# A lower bound on the energy of every unrestricted Hartree–Fock determinant with a given spin projection: 4 electrons in 4 orbitals of V(OH)₄⁻

V(OH)₄⁻, tetrahedral at the metal. Bond lengths in Å: O2–H3 0.96. We keep 4 electrons in 4 localized RHF/def2-SVP orbitals, and freeze the other 56. Filled in the mean field: 1 = σ(O2–H3), 2 = px(O2). Empty: 3 = dxy(V), 4 = σ*(O2–H3).

H = Σ h_pq E_pq + ½ Σ (pq|rs) (E_pq E_rs − δ_qr E_ps), where E_pq = a†_p↑ a_q↑ + a†_p↓ a_q↓. It is defined by these rounded integrals, in units of 10 millihartree, with h_pq = h_qp and (pq|rs) = (qp|rs) = (rs|pq). Any others are zero.
h11 = −271, h22 = −213, h33 = −64, h44 = −152, h14 = −38, h23 = 18
(11|11) = 83, (11|22) = 61, (11|33) = 24, (11|44) = 71, (22|22) = 70, (22|33) = 29, (22|44) = 55, (33|33) = 66, (33|44) = 23, (44|44) = 69
(12|12) = 5, (14|14) = 18, (23|23) = 2, (24|24) = 2
(11|14) = 9, (11|23) = −6, (22|14) = 16, (22|23) = −7, (33|14) = 3, (33|23) = 4, (44|14) = 4, (44|23) = −5
(12|13) = −1, (12|24) = 3, (12|34) = −1, (13|24) = −1, (14|23) = −2

Proved bounds are rounded outwards, and the gaps between them come from the printed numbers. Means, estimates and other approximate numbers below are rounded one at a time, so a list of them can miss its exact total in the last digit, and one that shows as zero may just be small.

Let E be the lowest energy of any single determinant with two up and two down electrons, whose orbitals are real combinations of these and may differ between the spins. A self-consistent field calculation finds only a stationary point. The aim is to prove how far below it the global minimum can be.

## The energy as a quadratic polynomial

A determinant is described by a density matrix γ for each spin, which is symmetric, has γ² = γ, and has the number of electrons as its trace. The mean-field determinant |2200⟩ has the energy −581. If δ↑ and δ↓ are the changes in γ from it, and δ is their sum, the energy changes by exactly
Σ_σ tr F_σ δ_σ + ½ Σ (pq|rs) δ_pq δ_rs − ½ Σ_σ Σ (pr|qs) δ_σpq δ_σrs.
Its Fock matrix F_σpq = h_pq + Σ (pq|rs)(γ↑ + γ↓)_rs − Σ (pr|qs) γ_σrs is
for both spins: F11 = −71, F22 = −26, F33 = 40, F44 = 80
The exchange term makes this polynomial non-convex. But we may add Σ_σ tr Λ_σ (γ_σ² − γ_σ) for any symmetric matrices Λ, as that is zero for every determinant. It adds tr Λ δ² to the quadratic part. If that makes it positive definite, completing the square gives a lower bound. We settle for the first such bound that comes within 2 millihartree of our upper bound, if one does.

## The natural multipliers

To cancel the linear terms among the filled orbitals and among the empty ones, take Λ = γ (μ − F) γ + (1 − γ)(F − μ)(1 − γ), where μ is free because the trace of δ_σ is zero. That leaves only the elements of F between filled and empty orbitals, which vanish at a stationary point. Choose μ to make the quadratic part as positive as possible:
for both spins, μ = 6: Λ11 = 77, Λ22 = 32, Λ33 = 34, Λ44 = 74

Two kinds of change are most likely to make the quadratic part negative, because they move the two spins oppositely and so cost no Coulomb energy. Let Δ = F_aa − F_ii, averaged over the spins that move. Rotating a filled orbital i towards an empty one a, with δ↑_ia = −δ↓_ia = x, gives 2x² (Δ − (ii|aa) − (ia|ia)). Moving occupation, with δ↑_aa = −δ↑_ii = −δ↓_aa = δ↓_ii = x, gives 2x² (Δ − ½ (ii|ii) − ½ (aa|aa) + (ia|ia)).

| i → a | Δ | bracket for rotating | bracket for moving occupation |
| --- | --- | --- | --- |
| 1 → 3 | 111 | 87 | 36.5 |
| 1 → 4 | 151 | 62 | 93 |
| 2 → 3 | 66 | 35 | 0 |
| 2 → 4 | 106 | 49 | 38.5 |

Here the quadratic part isn't positive. Its lowest eigenvalue, for tr δ↑² + tr δ↓² = 1, is about −1.7. For example, with the nonzero elements
δ↑22 = 2, δ↑33 = −2, δ↑23 = −1, δ↓22 = −2, δ↓33 = 2, δ↓23 = 1
it is −18. Either there is a lower determinant, or these multipliers are too weak to show that there isn't.

Going downhill numerically from 40 random starts finds nothing that is even a millihartree lower.

## Using the limits on the occupations

So far nothing says directly that each occupation lies between 0 and 1. The term (pp|pp) δ↑_pp δ↓_pp can then be negative even for a filled or an empty orbital, by taking one spin's occupation outside that range. But γ↑_pp γ↓_pp and (1 − γ↑_pp)(1 − γ↓_pp) are nonnegative, so we may subtract multiples of them, which cancels part of that term. Tuning for the most positive quadratic part, with a penalty on large multiples, and then rounding, subtract
14(1 − γ↑22)(1 − γ↓22) + 69 γ↑33 γ↓33

Use the same rule for Λ. Choose μ to make the quadratic part as positive as possible, and round:
for both spins, μ = 21: Λ11 = 92, Λ22 = 47, Λ33 = 19, Λ44 = 59

An exact Cholesky factorization shows that the quadratic part is positive definite on traceless δ↑ and δ↓. Its lowest eigenvalue, for tr δ↑² + tr δ↓² = 1, is about 13. There is no linear term, so E ≥ −581.00.

## What correlation adds

Let E′ be the lowest energy of any state of 4 electrons.

H is small enough to diagonalize numerically, so we use the ground state and its energy to choose a short trial state, allowing up to six configurations and 20 determinants in all. For an upper bound, mix these configurations, where |2200⟩ means a†_1↑ a†_1↓ a†_2↑ a†_2↓ acting on the vacuum, and so on:
φ1 = |2200⟩
φ2 = |0202⟩
The determinant |2200⟩ has the energy −2·271 − 2·213 + 83 + 70 + 4·61 − 2·5 = −581. By the Slater–Condon rules, the lower triangle of ⟨φi|H + 581|φj⟩ is
φ1: 0
φ2: 18, 206
Take ψ′ = 10 φ1 − φ2. Then ⟨ψ′|H + 581|ψ′⟩ = −154 and ⟨ψ′|ψ′⟩ = 101, so E′ ≤ −581 − 154/101 ≤ −582.52.

So no such determinant comes within 1.52 of the true energy.

## Result

So it is proved that E = −581 exactly: the mean-field determinant is the global minimum.

# The same method for 5 electrons in 5 orbitals of CH₃NH···F···SiH₃ with F 1.32 Å from N and 3.86 Å from Si

The reacting complex CH₃NH···F···SiH₃, with F 1.32 Å from N and 3.86 Å from Si, in a straight line. Bond lengths in Å: N–C 1.45. We keep 5 electrons in 5 localized ROHF/6-31G orbitals of the doublet, and freeze the other 38. Filled in the mean field: 1 = σ(N–C), 2 = σ(F–N). Half filled: 3 = sp(Si). Empty: 4 = σ*(F–N), 5 = σ*(N–C).

H = Σ h_pq E_pq + ½ Σ (pq|rs) (E_pq E_rs − δ_qr E_ps), where E_pq = a†_p↑ a_q↑ + a†_p↓ a_q↓. It is defined by these rounded integrals, in units of 10 millihartree, with h_pq = h_qp and (pq|rs) = (qp|rs) = (rs|pq). Any others are zero.
h11 = −261, h22 = −294, h33 = −83, h44 = −192, h55 = −153, h12 = −19, h14 = 7, h15 = −27, h23 = −2, h24 = 8, h25 = −2, h34 = 3, h45 = 7
(11|11) = 75, (11|22) = 44, (11|33) = 11, (11|44) = 51, (11|55) = 67, (22|22) = 85, (22|33) = 14, (22|44) = 74, (22|55) = 41, (33|33) = 40, (33|44) = 13, (33|55) = 11, (44|44) = 74, (44|55) = 48, (55|55) = 65
(12|12) = 2, (14|14) = 3, (15|15) = 17, (24|24) = 21, (25|25) = 1, (45|45) = 3
(11|12) = 1, (11|15) = 7, (11|23) = 1, (11|24) = −11, (11|25) = 3, (11|34) = −1, (22|12) = 3, (22|14) = −4, (22|15) = 11, (22|23) = 1, (22|24) = 10, (22|25) = −2, (22|34) = −1, (22|45) = −3, (33|24) = 2, (33|34) = 1, (44|12) = 2, (44|14) = −2, (44|15) = 14, (44|23) = 1, (44|25) = −1, (44|34) = −1, (44|45) = −1, (55|15) = 2, (55|23) = 1, (55|24) = −10, (55|25) = 2, (55|34) = −1
(12|14) = −2, (12|15) = 2, (12|24) = −1, (12|25) = 1, (12|45) = −2, (14|24) = −1, (14|25) = −1, (14|45) = 3, (15|24) = −5, (15|25) = −1, (24|25) = −2, (24|45) = −2, (25|45) = −1

Let E be the lowest energy of any single determinant with three up and two down electrons, whose orbitals are real combinations of these and may differ between the spins.

## The energy as a quadratic polynomial

The mean-field determinant |22↑00⟩ has the energy −811.
Its Fock matrix F_σpq = h_pq + Σ (pq|rs)(γ↑ + γ↓)_rs − Σ (pr|qs) γ_σrs is
for spin up: F11 = −89, F22 = −109, F33 = −33, F44 = 47, F55 = 56, F12 = −15, F15 = 1, F23 = 1, F34 = −1, F45 = 3
for spin down: F11 = −89, F22 = −109, F33 = 7, F44 = 47, F55 = 56, F12 = −15, F15 = 1, F23 = 1, F45 = 3

## The natural multipliers

Choose μ to make the quadratic part as positive as possible:
for spin up, μ = −2: Λ11 = 87, Λ22 = 107, Λ33 = 31, Λ44 = 49, Λ55 = 58, Λ12 = 15, Λ23 = −1, Λ45 = 3
for spin down, μ = −41: Λ11 = 48, Λ22 = 68, Λ33 = 48, Λ44 = 88, Λ55 = 97, Λ12 = 15, Λ45 = 3

When only one spin can move, either kind gives x² (Δ − (ii|aa) + (ia|ia)).

| i → a | Δ | bracket for rotating | bracket for moving occupation |
| --- | --- | --- | --- |
| 1 → 3, down only | 96 | 85 | 85 |
| 1 → 4 | 136 | 82 | 64.5 |
| 1 → 5 | 145 | 61 | 92 |
| 2 → 3, down only | 116 | 102 | 102 |
| 2 → 4 | 156 | 61 | 97.5 |
| 2 → 5 | 165 | 123 | 91 |
| 3 → 4, up only | 80 | 67 | 67 |
| 3 → 5, up only | 89 | 78 | 78 |

An exact Cholesky factorization shows that the quadratic part is positive definite on traceless δ↑ and δ↓. Its lowest eigenvalue, for tr δ↑² + tr δ↓² = 1, is about 15. Completing the square on the linear terms that remain puts the polynomial's minimum at most 0.05 below −811, so E ≥ −811.05.

Going downhill numerically from 40 random starts gets only about 0.041 below the mean field, so we keep the mean-field determinant.

## What correlation adds

Let E′ be the lowest energy of any state of 5 electrons.

H is small enough to diagonalize numerically, so we use the ground state and its energy to choose a short trial state, allowing up to six configurations and 20 determinants in all. For an upper bound, mix these configurations, where |22↑00⟩ means a†_1↑ a†_1↓ a†_2↑ a†_2↓ a†_3↑ acting on the vacuum, and so on:
φ1 = |22↑00⟩
φ2 = |20↑20⟩
φ3 = |02↑02⟩
φ4 = |↑↑↑↓↓⟩ − 2|↑↓↑↑↓⟩ + |↑↓↑↓↑⟩ + |↓↑↑↑↓⟩ − 2|↓↑↑↓↑⟩ + |↓↓↑↑↑⟩
The determinant |22↑00⟩ has the energy −2·261 − 2·294 − 83 + 75 + 85 + 4·44 + 2·11 + 2·14 − 2·2 = −811. By the Slater–Condon rules, the lower triangle of ⟨φi|H + 811|φj⟩ is
φ1: 0
φ2: 21, 217
φ3: 17, 0, 196
φ4: −30, −18, −18, 2634
Take ψ′ = 100 φ1 − 9 φ2 − 8 φ3 + φ4. Then ⟨ψ′|H + 811|ψ′⟩ = −37633 and ⟨ψ′|ψ′⟩ = 10157, so E′ ≤ −811 − 37633/10157 ≤ −814.70.

So no such determinant comes within 3.65 of the true energy.

## Result

So −811.05 ≤ E ≤ −811.00 is proved for this Hamiltonian. No such determinant is more than 0.05 below the mean-field one.

# The same method for 5 electrons in 5 orbitals of CH₃NH···F···SiH₃ with F 1.97 Å from N and 1.91 Å from Si

The reacting complex CH₃NH···F···SiH₃, with F 1.97 Å from N and 1.91 Å from Si, in a straight line. Bond lengths in Å: N–C 1.45. We keep 5 electrons in 5 localized ROHF/6-31G orbitals of the doublet, and freeze the other 38. Filled in the mean field: 1 = σ(N–C), 2 = σ(F–Si). Half filled: 3 = p(N). Empty: 4 = σ*(F–Si), 5 = σ*(N–C).

H = Σ h_pq E_pq + ½ Σ (pq|rs) (E_pq E_rs − δ_qr E_ps), where E_pq = a†_p↑ a_q↑ + a†_p↓ a_q↓. It is defined by these rounded integrals, in units of 10 millihartree, with h_pq = h_qp and (pq|rs) = (qp|rs) = (rs|pq). Any others are zero.
h11 = −245, h22 = −225, h33 = −194, h44 = −114, h55 = −143, h12 = 1, h13 = 6, h14 = −1, h15 = −22, h23 = −8, h24 = −27, h34 = 8
(11|11) = 73, (11|22) = 21, (11|33) = 54, (11|44) = 16, (11|55) = 66, (22|22) = 80, (22|33) = 26, (22|44) = 47, (22|55) = 20, (33|33) = 66, (33|44) = 19, (33|55) = 52, (44|44) = 39, (44|55) = 16, (55|55) = 65
(13|13) = 4, (15|15) = 17, (23|23) = 1, (24|24) = 12, (34|34) = 1, (35|35) = 3
(11|15) = 5, (11|23) = 4, (11|24) = 2, (11|34) = −5, (11|35) = −1, (22|13) = −2, (22|15) = 2, (22|23) = −5, (22|24) = 18, (22|25) = −1, (33|13) = −2, (33|15) = 14, (33|23) = 5, (33|24) = 4, (33|34) = −6, (33|35) = 1, (44|13) = −1, (44|15) = 1, (44|23) = −3, (44|24) = 4, (44|34) = 2, (55|13) = 1, (55|15) = 3, (55|23) = 4, (55|24) = 2, (55|34) = −4
(13|15) = −1, (13|35) = 3, (15|23) = 1, (15|34) = −2, (15|35) = 1, (23|24) = −1, (23|34) = −1, (24|34) = −1

Let E be the lowest energy of any single determinant with three up and two down electrons, whose orbitals are real combinations of these and may differ between the spins.

## The energy as a quadratic polynomial

The mean-field determinant |22↑00⟩ has the energy −742.
Its Fock matrix F_σpq = h_pq + Σ (pq|rs)(γ↑ + γ↓)_rs − Σ (pr|qs) γ_σrs is
for spin up: F11 = −80, F22 = −78, F33 = −39, F44 = 18, F55 = 61, F12 = 1, F13 = 2, F14 = −1, F15 = −2, F23 = −5, F25 = −1, F34 = −1, F35 = −1
for spin down: F11 = −76, F22 = −77, F33 = 27, F44 = 19, F55 = 64, F12 = 1, F14 = −1, F15 = 1, F24 = −1, F25 = −1, F34 = −7

## The natural multipliers

Choose μ to make the quadratic part as positive as possible:
for spin up, μ = −2: Λ11 = 78, Λ22 = 76, Λ33 = 37, Λ44 = 20, Λ55 = 63, Λ12 = −1, Λ13 = −2, Λ23 = 5
for spin down, μ = −21: Λ11 = 55, Λ22 = 56, Λ33 = 48, Λ44 = 40, Λ55 = 85, Λ12 = −1, Λ34 = −7

| i → a | Δ | bracket for rotating | bracket for moving occupation |
| --- | --- | --- | --- |
| 1 → 3, down only | 103 | 53 | 53 |
| 1 → 4 | 96.5 | 80.5 | 40.5 |
| 1 → 5 | 140.5 | 57.5 | 88.5 |
| 2 → 3, down only | 104 | 79 | 79 |
| 2 → 4 | 96 | 37 | 48.5 |
| 2 → 5 | 140 | 120 | 67.5 |
| 3 → 4, up only | 57 | 39 | 39 |
| 3 → 5, up only | 100 | 51 | 51 |

An exact Cholesky factorization shows that the quadratic part is positive definite on traceless δ↑ and δ↓. Its lowest eigenvalue, for tr δ↑² + tr δ↓² = 1, is about 3.6. Completing the square on the linear terms that remain puts the polynomial's minimum at most 0.23 below −742, so E ≥ −742.23.

## A lower determinant

Going downhill numerically from 40 random starts, and keeping the lowest result, leads to these orbitals, as unnormalized combinations of orbitals 1 to 5:
for spin up: (1, 0, 0, 0.01, 0.03), (0, 1, 0, −0.01, 0.01) and (0, 0, 1, 0.03, 0.02)
for spin down: (1, 0, 0, 0.01, −0.02) and (0, 1, 0, 0.02, 0.01)
Its occupations are about (2.00, 2.00, 1.00, 0.00, 0.00), and its mean of S² is about 0.75. Evaluating its energy exactly gives E ≤ −742.19, which is about 0.19 below the mean field.

## What correlation adds

Let E′ be the lowest energy of any state of 5 electrons.

H is small enough to diagonalize numerically, so we use the ground state and its energy to choose a short trial state, allowing up to six configurations and 20 determinants in all. For an upper bound, mix these configurations, where |↑2↓0↑⟩ means a†_1↑ a†_2↑ a†_2↓ a†_3↓ a†_5↑ acting on the vacuum, and so on:
φ1 = |22↑00⟩
φ2 = |02↑02⟩
φ3 = |20↑20⟩
φ4 = |↑2↑0↓⟩ − 2|↑2↓0↑⟩ + |↓2↑0↑⟩
φ5 = |2↑↓↑0⟩ − |2↓↑↑0⟩
The determinant |22↑00⟩ has the energy −2·245 − 2·225 − 194 + 73 + 80 + 4·21 + 2·54 + 2·26 − 4 − 1 = −742. By the Slater–Condon rules, the lower triangle of ⟨φi|H + 742|φj⟩ is
φ1: 0
φ2: 17, 189
φ3: 12, 0, 147
φ4: −9, 9, 0, 489
φ5: −1, 0, 16, 0, 113
Take ψ′ = 50 φ1 − 4 φ2 − 4 φ3 + φ4 + φ5. Then ⟨ψ′|H + 742|ψ′⟩ = −6822 and ⟨ψ′|ψ′⟩ = 2540, so E′ ≤ −742 − 6822/2540 ≤ −744.68.

So no such determinant comes within 2.45 of the true energy.

## Result

So −742.23 ≤ E ≤ −742.19 is proved for this Hamiltonian. No such determinant is more than 0.04 below the one that was found.

# The same method for 5 electrons in 5 orbitals of CH₃NH···F···SiH₃ with F 3.46 Å from N and 1.72 Å from Si

The reacting complex CH₃NH···F···SiH₃, with F 3.46 Å from N and 1.72 Å from Si, in a straight line. Bond lengths in Å: N–C 1.45. We keep 5 electrons in 5 localized ROHF/6-31G orbitals of the doublet, and freeze the other 38. Filled in the mean field: 1 = σ(N–C), 2 = σ(F–Si). Half filled: 3 = p(N). Empty: 4 = σ*(F–Si), 5 = σ*(N–C).

H = Σ h_pq E_pq + ½ Σ (pq|rs) (E_pq E_rs − δ_qr E_ps), where E_pq = a†_p↑ a_q↑ + a†_p↓ a_q↓. It is defined by these rounded integrals, in units of 10 millihartree, with h_pq = h_qp and (pq|rs) = (qp|rs) = (rs|pq). Any others are zero.
h11 = −233, h22 = −234, h33 = −177, h44 = −97, h55 = −131, h13 = 1, h15 = −20, h24 = −21, h34 = 1
(11|11) = 73, (11|22) = 13, (11|33) = 54, (11|44) = 11, (11|55) = 66, (22|22) = 90, (22|33) = 14, (22|44) = 49, (22|55) = 13, (33|33) = 66, (33|44) = 12, (33|55) = 52, (44|44) = 39, (44|55) = 11, (55|55) = 65
(13|13) = 4, (15|15) = 17, (24|24) = 11, (35|35) = 3
(11|15) = 5, (11|24) = 1, (11|34) = −1, (22|15) = 1, (22|24) = 18, (33|15) = 14, (33|24) = 1, (33|34) = −1, (44|15) = 1, (44|24) = 3, (55|15) = 3, (55|24) = 1, (55|34) = −1
(13|35) = 3

Let E be the lowest energy of any single determinant with three up and two down electrons, whose orbitals are real combinations of these and may differ between the spins.

## The energy as a quadratic polynomial

The mean-field determinant |22↑00⟩ has the energy −764.
Its Fock matrix F_σpq = h_pq + Σ (pq|rs)(γ↑ + γ↓)_rs − Σ (pr|qs) γ_σrs is
for spin up: F11 = −84, F22 = −104, F33 = −45, F44 = 24, F55 = 59, F13 = 1, F15 = −2, F34 = −1
for spin down: F11 = −80, F22 = −104, F33 = 21, F44 = 24, F55 = 62, F13 = 1, F15 = 1, F34 = −2

## The natural multipliers

Choose μ to make the quadratic part as positive as possible:
for spin up, μ = −4: Λ11 = 80, Λ22 = 100, Λ33 = 41, Λ44 = 28, Λ55 = 63, Λ13 = −1
for spin down, μ = −31: Λ11 = 49, Λ22 = 73, Λ33 = 52, Λ44 = 55, Λ55 = 93, Λ34 = −2

| i → a | Δ | bracket for rotating | bracket for moving occupation |
| --- | --- | --- | --- |
| 1 → 3, down only | 101 | 51 | 51 |
| 1 → 4 | 106 | 95 | 50 |
| 1 → 5 | 142.5 | 59.5 | 90.5 |
| 2 → 3, down only | 125 | 111 | 111 |
| 2 → 4 | 128 | 68 | 74.5 |
| 2 → 5 | 164.5 | 151.5 | 87 |
| 3 → 4, up only | 69 | 57 | 57 |
| 3 → 5, up only | 104 | 55 | 55 |

An exact Cholesky factorization shows that the quadratic part is positive definite on traceless δ↑ and δ↓. Its lowest eigenvalue, for tr δ↑² + tr δ↓² = 1, is about 12. Completing the square on the linear terms that remain puts the polynomial's minimum at most 0.12 below −764, so E ≥ −764.12.

## A lower determinant

Going downhill numerically from 40 random starts, and keeping the lowest result, leads to these orbitals, as unnormalized combinations of orbitals 1 to 5:
for spin up: (1, 0, 0, 0, 0.03), (0, 1, 0, 0, 0) and (0, 0, 1, 0.02, 0)
for spin down: (1, 0, −0.02, 0, −0.02) and (0, 1, 0, 0, 0)
Its occupations are about (2.00, 2.00, 1.00, 0.00, 0.00), and its mean of S² is about 0.75. Evaluating its energy exactly gives E ≤ −764.11, which is about 0.11 below the mean field.

## What correlation adds

Let E′ be the lowest energy of any state of 5 electrons.

H is small enough to diagonalize numerically, so we use the ground state and its energy to choose a short trial state, allowing up to six configurations and 20 determinants in all. For an upper bound, mix these configurations, where |↑2↓0↑⟩ means a†_1↑ a†_2↑ a†_2↓ a†_3↓ a†_5↑ acting on the vacuum, and so on:
φ1 = |22↑00⟩
φ2 = |02↑02⟩
φ3 = |20↑20⟩
φ4 = |↑2↑0↓⟩ − 2|↑2↓0↑⟩ + |↓2↑0↑⟩
The determinant |22↑00⟩ has the energy −2·233 − 2·234 − 177 + 73 + 90 + 4·13 + 2·54 + 2·14 − 4 = −764. By the Slater–Condon rules, the lower triangle of ⟨φi|H + 764|φj⟩ is
φ1: 0
φ2: 17, 193
φ3: 11, 0, 211
φ4: −9, 9, 0, 501
Take ψ′ = 50 φ1 − 4 φ2 − 3 φ3 + φ4. Then ⟨ψ′|H + 764|ψ′⟩ = −5584 and ⟨ψ′|ψ′⟩ = 2531, so E′ ≤ −764 − 5584/2531 ≤ −766.20.

So no such determinant comes within 2.08 of the true energy.

## Result

So −764.12 ≤ E ≤ −764.11 is proved for this Hamiltonian. No such determinant is more than 0.01 below the one that was found.

# The same method for one C–S σ bond and one unpaired electron of the radical cation of thioacetaldehyde with its C2–S bond stretched to 3.35 Å

C₂H₄S⁺, the radical cation of thioacetaldehyde (SMILES CC=S, with its heavy atoms numbered from the left), with its C2–S bond stretched from 1.61 to 3.35 Å. We keep 3 electrons in 3 localized ROHF/6-31G orbitals of the doublet, and freeze the other 28. Filled in the mean field: 1 = σ(C2–S). Half filled: 2 = p(S). Empty: 3 = σ*(C2–S).

H = Σ h_pq E_pq + ½ Σ (pq|rs) (E_pq E_rs − δ_qr E_ps), where E_pq = a†_p↑ a_q↑ + a†_p↓ a_q↓. It is defined by these rounded integrals, in units of 5 millihartree, with h_pq = h_qp and (pq|rs) = (qp|rs) = (rs|pq). Any others are zero.
h11 = −280, h22 = −231, h33 = −237, h13 = −9
(11|11) = 102, (11|22) = 44, (11|33) = 63, (22|22) = 101, (22|33) = 76, (33|33) = 78
(12|12) = 1, (13|13) = 22, (23|23) = 4
(11|13) = 26, (22|13) = −18, (33|13) = −7
(12|23) = −2

Let E be the lowest energy of any single determinant with two up and one down electron, whose orbitals are real combinations of these and may differ between the spins.

## The energy as a quadratic polynomial

The mean-field determinant |2↑0⟩ has the energy −602.
Its Fock matrix F_σpq = h_pq + Σ (pq|rs)(γ↑ + γ↓)_rs − Σ (pr|qs) γ_σrs is
for spin up: F11 = −135, F22 = −144, F33 = −61, F13 = 1
for spin down: F11 = −134, F22 = −43, F33 = −57, F13 = −1

## The natural multipliers

Choose μ to make the quadratic part as positive as possible:
for spin up, μ = −77: Λ11 = 58, Λ22 = 67, Λ33 = 16
for spin down, μ = −72: Λ11 = 62, Λ22 = 29, Λ33 = 15

| i → a | Δ | bracket for rotating | bracket for moving occupation |
| --- | --- | --- | --- |
| 1 → 2, down only | 91 | 48 | 48 |
| 1 → 3 | 75.5 | −9.5 | 7.5 |
| 2 → 3, up only | 83 | 11 | 11 |

Here the quadratic part isn't positive. Its lowest eigenvalue, for tr δ↑² + tr δ↓² = 1, is about −18. For example, with the nonzero elements
δ↑13 = −1, δ↓11 = 1, δ↓22 = 1, δ↓33 = −2, δ↓13 = 1
it is −127. Either there is a lower determinant, or these multipliers are too weak to show that there isn't.

## A lower determinant

Going downhill numerically from 40 random starts, and keeping the lowest result, leads to these orbitals, as unnormalized combinations of orbitals 1 to 3:
for spin up: (1, 0, −0.43) and (0, 1, 0)
for spin down: (1, 0, 0.3)
Its occupations are about (1.76, 1.00, 0.24), and its mean of S² is about 1.16. Evaluating its energy exactly gives E ≤ −604.10, which is about 2.10 below the mean field.

Its Fock matrix, which the working uses unrounded, has these elements, apart from any that round to zero:
for spin up: F11 = −117.5, F22 = −135.1, F33 = −70, F13 = 25.3
for spin down: F11 = −155.6, F22 = −31.4, F33 = −53, F13 = −33.4

With the same rule for Λ about this determinant, the best choice is μ = −93 for spin up and μ = −70 for spin down.

The quadratic part's lowest eigenvalue is then about −10, which isn't enough.

## Using the limits on the occupations

Tuning for the most positive quadratic part, with a penalty on large multiples, and then rounding, subtract
118(1 − γ↑11)(1 − γ↓11) + 15 γ↑33 γ↓33

With the same rule for Λ about this determinant, the best choice is μ = −84 for spin up and μ = −80 for spin down.

The quadratic part's lowest eigenvalue is then about −3.4, which isn't enough.

## Tuning all the multipliers

Large enough multipliers always make the quadratic part positive, but they leave a linear term, and completing the square then costs something. Tuning all the multipliers numerically for the best bound, with a safety margin so that the quadratic part stays positive when they are rounded, gives
for spin up: Λ11 = 65.4, Λ22 = 46.4, Λ33 = 36.7, Λ13 = 1
for spin down: Λ11 = 64, Λ22 = 54.6, Λ33 = 48.5, Λ13 = 11.6
and, in place of any earlier ones, the nonnegative products to subtract are 22.3(1 − γ↑11)(1 − γ↓11) + 2.4 γ↑33 γ↓33.

An exact Cholesky factorization shows that the quadratic part is positive definite on traceless δ↑ and δ↓. Its lowest eigenvalue, for tr δ↑² + tr δ↓² = 1, is about 0.28. Completing the square on the linear terms that remain puts the polynomial's minimum at most 5.14 below −604.1, so E ≥ −609.24.

That leaves room for a lower determinant, so we try 260 more random starts, but they do no better than the first 40.

## Result

So −609.24 ≤ E ≤ −604.10 is proved for this Hamiltonian. No such determinant is more than 5.14 below the one that was found.